Bose–Hubbard model on the strained honeycomb lattice at filling 1/2

Each site of the infinite strained honeycomb lattice (zigzag chains, joined by vertical bonds) holds any number of bosons, n = b†b. A site has 2 zigzag bonds and 1 vertical bond.
H = −Σ_zigzag K_ij − ¼ Σ_vertical K_ij + Σ u_i, with K_ij = b_i†b_j + h.c. and u = 4n(n − 1).
Bound e, the lowest energy per site at mean density ⟨n⟩ = 1/2.

Bounds and percentage ranges are rounded outwards (lower ends down, upper ends up). Gaps and other percentages come from the printed numbers.

Anderson's bound writes H as a sum of overlapping cluster Hamiltonians h, each at least its lowest level. Single bonds need no chemical potential here. Each h conserves N = Σ n, so small N can be diagonalized (levels at or near the minimum are rounded down, to certified floors). For the tail of large N, h is bounded by a sum of one-site floors, since ±K_ij ≤ n_i + n_j.
A zigzag bond has h = −K₁₂ + (4/9)(u₁ + u₂). On |1, 1⟩, |2, 0⟩ (symmetrized) it is [0, −2; −2, 32/9]. For N = 0…2 the lowest levels are 0, −1.0001, −0.898. For whole n the floor is (16/9)n² − (25/9)n ≥ 3n − 40/9 on each end, so h ≥ 3N − 80/9, which is at least 0.1111 from N = 3 on.
A vertical bond has 1/4 times the h of a zigzag bond.
So e ≥ −1.0001 + 1/2 × (−0.2501) ≥ −1.126.

For the star of bonds around a site, let h be 0.56u + 0.48n at the centre, plus the mean of 0.42u + 0.49n − K over its 2 zigzag neighbours, plus 0.02u + 0.09n − 0.125K for its vertical neighbour. For N = 0…6 the lowest levels are 0, −0.369, −0.3732, −0.283, −0.061, 0.291, 0.763. For whole n the floor is 2.24n² − 2.885n ≥ 0.6n − 1.245 on the centre, 0.84n² − 1.095n ≥ 0.6n − 0.855 on each of 2 tips and 0.08n² − 0.115n ≥ 0.6n − 1.58 on one tip, so h ≥ 0.6N − 4.535, which is at least −0.335 from N = 7 on. The stars add up to H with u replaced by u + 1.06n, so e ≥ −0.53 − 0.3732 ≥ −0.904.

Trial states bound e from above. The best Gutzwiller product of one-site states that was found has probabilities P(0), P(1), … ≈ 0.518, 0.465, 0.017, <0.001, … with |⟨b⟩| = 0.62. From its unrounded amplitudes, on-site energy 0.144 and hopping −0.867 give e ≤ −0.723. Products of clusters of 2 sites, holding 1/2 of the zigzag bonds, give −0.755. Those of 4 sites, holding 3/4 of the zigzag bonds, give −0.776.

In the table, a cluster's bonds first have equal weights within a class, each with its share of its ends. Then each u, n and bond gets its own weight. The chemical potential is optimized for every entry. Sectors up to the listed N are certified one by one, on symmetric states, which hold the lowest level by Perron–Frobenius. A double star is a bond and every bond that touches it. Gaps from the reweighted bounds to −0.776 are relative to T = 0.893, the size of the hopping energy in the cluster product.
clusters | sites | N ≤ | states in the largest sector | e ≥ (equal) | e ≥ (reweighted) | gap | seconds
bonds | 2, 2 | 24 | 13 | −1.126 | −1.126 | 39% | 0.2
stars | 4 | 6 | 50 | −0.905 | −0.904 | 14% | 0.1
double stars | 6, 6 | 9 | 1001 | −0.880 | −0.865 | 10% | 0.8
hexagons | 6 | 9 | 518 | −0.891 | −0.891 | 13% | 0.3

Once averaged over the lattice's symmetries, a state has the same ⟨n⟩, ⟨u⟩ and ⟨K⟩ throughout each class, and reweighting exploits that. The optimum of the equally weighted double stars has these uncertified averages (leaving out a cluster whose bonds' best weights are nearly 0, where any missing share lies):
part | averages | its best share of the class's u or K
α: 2 sites of degree 3 | ⟨n⟩ = 0.49, ⟨u⟩ = 0.100 | 0.75
β: 2 sites of degree 1 | ⟨n⟩ = 0.49, ⟨u⟩ = 0.078 | 0.05
γ: 2 sites of degree 1 | ⟨n⟩ = 0.52, ⟨u⟩ = 0.076 | 0.20
1 zigzag bond α–α | ⟨K⟩ = 0.78 | 0.48
2 vertical bonds α–β | ⟨K⟩ = 0.75 | 0.99
2 zigzag bonds α–γ | ⟨K⟩ = 0.91 | 0.52
After reweighting, ⟨u⟩ = 0.094 on sites, ⟨K⟩ = 0.87 on zigzag bonds and ⟨K⟩ = 0.71 on vertical bonds. Leaving the weights of n, of u or of the bonds unoptimized gives −0.871, −0.873 or −0.879. With all weights free, also making equivalent sites agree on every P(n) up to n = 4 adds nothing visible. Thus −0.865 ≤ e ≤ −0.776, and the Gutzwiller bound is too high by 5.9% to 16% of T.

With the hopping scaled by s, using reweighted double stars:
s | e ≥ | Gutzwiller e ≤ | its largest |⟨b⟩|
1/4 | −0.194 | −0.150 | 0.54
1/2 | −0.405 | −0.322 | 0.57
3/4 | −0.630 | −0.514 | 0.60
5/4 | −1.108 | −0.946 | 0.64
3/2 | −1.357 | −1.180 | 0.65
2 | −1.871 | −1.670 | 0.67
As e is concave in s, the true hopping energy at s = 1 is at least (−1.871 + 0.776)/1 = −1.095 and at most (−0.776 + 0.194)/0.75 = −0.776.